The one-dimensional soft-Coulomb model of H₂

Two electrons on a continuous line repel by w(r) = 1/√(r² + 0.5625), in atomic units. Fixed nuclei of charges 1 and 1 at x = −0.5 and 0.5 attract each with v(x) = −1/√((x + 0.5)² + 0.5625) − 1/√((x − 0.5)² + 0.5625). E is the lowest singlet. Nuclear repulsion is not included.

Bounds, including those on v, orbital energies and Onsager's cost, are rounded outwards (lower ones down, upper ones up). Gaps and the percentage recovered come from the printed numbers.

Cutting the line at ±7 with Neumann conditions can only lower E, and v ≥ −0.286 outside. With one or two electrons out there, their repulsion dropped and the rest bounded as below, the energy is at least −1.761 − 0.286 = −2.047 or −2 × 0.286 = −0.572. So a lower bound for |x| < 7 holds on the whole line, up to −2.047.

At the nuclei, v(0.5) = −1/√1.5625 − 4/3 = −2.133. Inside the cuts, orbitals 1 to 7 have energies of at least −1.761, −0.952, −0.532, −0.365, −0.255, −0.097, 0.154. Dropping w gives E ≥ −2 × 1.761 = −3.522.

Onsager: w is positive definite, so the two electrons with countercharges 0.8 and 0.8 at −0.5 and 0.5 have energy ≥ 0, self-terms included. In place of their repulsion, v becomes −0.2/√((x + 0.5)² + 0.5625) − 0.2/√((x − 0.5)² + 0.5625), at a cost of ½(2 + 0.8² + 0.8²)w(0) + 0.64w(1) ≤ 2.699. The new levels inside the cuts give E ≥ −2 × 0.269 − 2.699 = −3.237, recovering 32% of w's effect (about 0.880).

A preliminary trial state gives E ≤ −2.64. Bazley's inequality w ≥ P[P(w + c)⁻¹P]⁻¹P − c holds for any projection P and shift c > 0. If P keeps the orbital products with energy under the cutoff −2.64 + c, all others stay at or above −2.64, and a finite matrix gives the bound. For the orbitals (1,1) alone, ⟨w⟩ ≈ 0.933 would become 1/0.7322 − 0.5 ≈ 0.866 at c = 0.5. The cutoff −2.14 keeps (1,1), (1,2) and (1,3), where 1/(w + 0.5) ≈ [[0.732, 0, −0.091], [0, 0.802, 0], [−0.091, 0, 1.119]]. From unrounded entries and orbital energies, H becomes [[−2.641, 0, 0.113], [0, −1.966, 0], [0.113, 0, −1.888]], which gives −2.658. The best trial state's main configurations in the first eight orbitals have these uncertified weights.
orbitals | energy | in that matrix's lowest state | in the best trial state (hard-wall orbitals)
(1,1) | −2 × 1.761 = −3.522 | 0.9790 | 0.9552
(1,3) | −1.761 − 0.532 = −2.293 | 0.0210 | 0.0256
(2,2) | −2 × 0.952 = −1.904 | left out | 0.0130
(1,5) | −1.761 − 0.255 = −2.016 | left out | 0.0031
(2,4) | −0.952 − 0.365 = −1.317 | left out | 0.0009
(1,7) | −1.761 + 0.154 = −1.607 | left out | 0.0008
(2,6) | −0.952 − 0.097 = −1.049 | left out | 0.0004
all others | – | under 0.0005 | 0.0010

Rayleigh–Ritz with walls at ±7 gives upper bounds, and gaps are relative to w's effect, 0.880.
c | cutoff | Neumann states | lower | upper | gap | time
0.5 | −2.14 | 3 | −2.658 | −2.611 | 5.3% | 60 ms
1.5 | −1.14 | 12 | −2.6451 | −2.6380 | 0.81% | 70 ms
3 | 0.36 | 40 | −2.6430 | −2.6411 | 0.22% | 70 ms
10 | 7.36 | 158 | −2.642395 | −2.642337 | 0.0066% | 0.11 s
30 | 27.36 | 481 | −2.6423820 | −2.6423758 | 0.00070% | 0.47 s
With fewer states, Neumann cuts at ±2 give −2.789 inside but only −2.795 outside, and walls there give −2.444. Neumann cuts at ±4 give −2.645 inside and −2.260 outside, and walls there give −2.639. Altogether −2.6423820 ≤ E ≤ −2.6423758.

Moving the two nuclei gives:
distance | nuclear repulsion | that plus E
0.5 | w(0.5) = 1.1094 | [−1.69447, −1.69446]
1 | w(1) = 0.8000 | [−1.8423820, −1.8423758]
1.5 | w(1.5) = 0.5963 | [−1.85498, −1.85497]
2.5 | w(2.5) = 0.3831 | [−1.76205, −1.76204]
So along this path the total has a local minimum between 1 and 2.5.